A particle in an undecomino with one partition

· A B ·
C D E ·
F G H I
J K · ·

A to K are unit squares. A wall of zero thickness stands between D and E. Bound the lowest eigenvalue λ of the continuum −∇² in the lettered region, with ψ = 0 on its walls. Where is the coarse lower bound's slack?

Bounds are rounded outwards (lower ones down, upper ones up). Gaps come from the printed bounds.

Enlarging the region lowers λ, so the enclosing 4×4 box gives λ ≥ π²(1/16 + 1/16) ≥ 1.233. Rounding it into a disc of the same area 11 also lowers it (Faber–Krahn), so λ ≥ 2.4048²π/11 ≥ 1.651. Along a wall-to-wall chord of length ℓ, the kinetic energy is at least π²/ℓ² per unit probability. Summed over the axis-parallel chords through a point, 1/ℓ² is 1/16 + 1/16 = 1/8 in G; 1/16 + 1/9 = 25/144 in F and H; 1/16 + 1/4 = 5/16 in A, D and K; 1/9 + 1/4 = 13/36 in B, C and J; 1/16 + 1 = 17/16 in I; 1/9 + 1 = 10/9 in E. So λ ≥ π²/8 ≥ 1.233.

The inscribed 2×3 rectangle CDFGJK gives λ ≤ 13π²/36 ≤ 3.565. A better trial state mixes the normalized ground states of three rectangles, each extended by zero: u₁ on CDFGJK (2×3, level 3.565), u₂ on ADGK (1×4, level 10.49) and u₃ on FGHI (4×1, level 10.49). Where they overlap, (∫uᵢuⱼ, ∫∇uᵢ·∇uⱼ) is (0.534, 1.65) for u₁u₂; (0.429, 0.737) for u₁u₃; (0.335, 0.415) for u₂u₃. These are rounded to the safe side, and ψ = 20u₁ + u₂ + 2u₃ has ∫ψ² ≥ 462.02 and ∫|∇ψ|² ≤ 1605.07, so λ ≤ 3.475.

Hersch's method gives each shared edge its own number p, and adds p∫ψ² over that edge to the energy on one side and −p∫ψ² on the other, which changes nothing in total. Each square then separates into intervals with these Robin coefficients at their ends (∞ at walls), and λ is at least the lowest square's level. The table gives each interval's two coefficients and its ground state, with rounded constants and coordinates measured within the square, and adds up the exact levels, each rounded down.

square | x ends: ground state | y ends: ground state | level ≥
A | (∞, 1.5): sin(2.17x) | (−1.5, ∞): sinh(1.29(1−y)) | 4.728 − 1.659 = 3.069
B | (−1.5, ∞): sinh(1.29(1−x)) | (1.4, ∞): sin(2.15(1−y)) | −1.659 + 4.615 = 2.956
C | (∞, −0.5): sin(1.17x) | (−0.4, ∞): sin(1.26(1−y)) | 1.358 + 1.598 = 2.956
D | (0.5, ∞): sin(1.84(1−x)) | (−0.8, 1.5): sinh(0.638(1−y) + 0.45) | 3.373 − 0.408 = 2.965
E | (∞, ∞): sin(πx) | (−2.5, −1.4): cosh(2.59(1−y) − 0.60) | 9.869 − 6.734 = 3.135
F | (∞, −0.2): sin(1.43x) | (0.5, 0.4): cos(0.914y − 0.50) | 2.050 + 0.834 = 2.884
G | (0.2, 1.6): cos(1.13x − 0.18) | (1.1, 0.8): cos(1.27y − 0.71) | 1.278 + 1.621 = 2.899
H | (−1.6, 2.6): sinh(1.57(1−x) + 0.70) | (∞, 2.5): sin(2.38y) | −2.452 + 5.667 = 3.215
I | (−2.6, ∞): sinh(2.57(1−x)) | (∞, ∞): sin(πy) | −6.604 + 9.869 = 3.265
J | (∞, −0.4): sin(1.26x) | (∞, −0.5): sin(1.17y) | 1.598 + 1.358 = 2.956
K | (0.4, ∞): sin(1.79(1−x)) | (∞, −1.1): sinh(0.553y) | 3.206 − 0.307 = 2.899

Hence λ ≥ 2.884, set by F. Subdividing tightens this. Each row below uses the optimal p on its grid for the lower bound, and Rayleigh–Ritz with piecewise biquadratic functions for the upper one. Graded parts grow as 1:3:5:… from both ends.

parts per side | numbers p | functions | lower | upper | gap/upper | time
1 | 13 | 26 | 2.933 | 3.245 | 9.6% | 8 ms
2 equal | 70 | 140 | 3.019 | 3.205 | 5.8% | 20 ms
4 equal | 316 | 632 | 3.091 | 3.187 | 3.0% | 40 ms
8 equal | 1336 | 2672 | 3.131 | 3.178 | 1.5% | 0.1 s
8 graded | 1336 | 2672 | 3.151 | 3.172 | 0.66% | 0.1 s
16 graded | 5488 | 10976 | 3.1642 | 3.1705 | 0.20% | 0.6 s

The certificate's 2.884 closes 81% of the gap between Faber–Krahn's 1.651 and the upper bound 3.1705.

With undivided squares, the best p makes all 11 levels equal, and their Lagrange multipliers act as probabilities. On the best trial state the 11 inequalities have a total slack of 3.1705 − 2.933 ≈ 0.24. The shares, uncertified, are:

square | multiplier | trial probability | slack
G | 36.6% | 35.7% | 53.1%
F | 21.1% | 25.0% | 0.7%
D | 13.1% | 11.9% | 18.0%
C | 8.5% | 8.8% | 2.7%
K | 8.3% | 8.8% | 4.1%
J | 6.4% | 7.4% | 0.5%
H | 4.1% | 2.0% | 12.3%
A | 0.9% | 0.3% | 5.0%
E | 0.7% | 0.1% | 3.3%
the other two together | 0.3% | <0.1% | 0.3%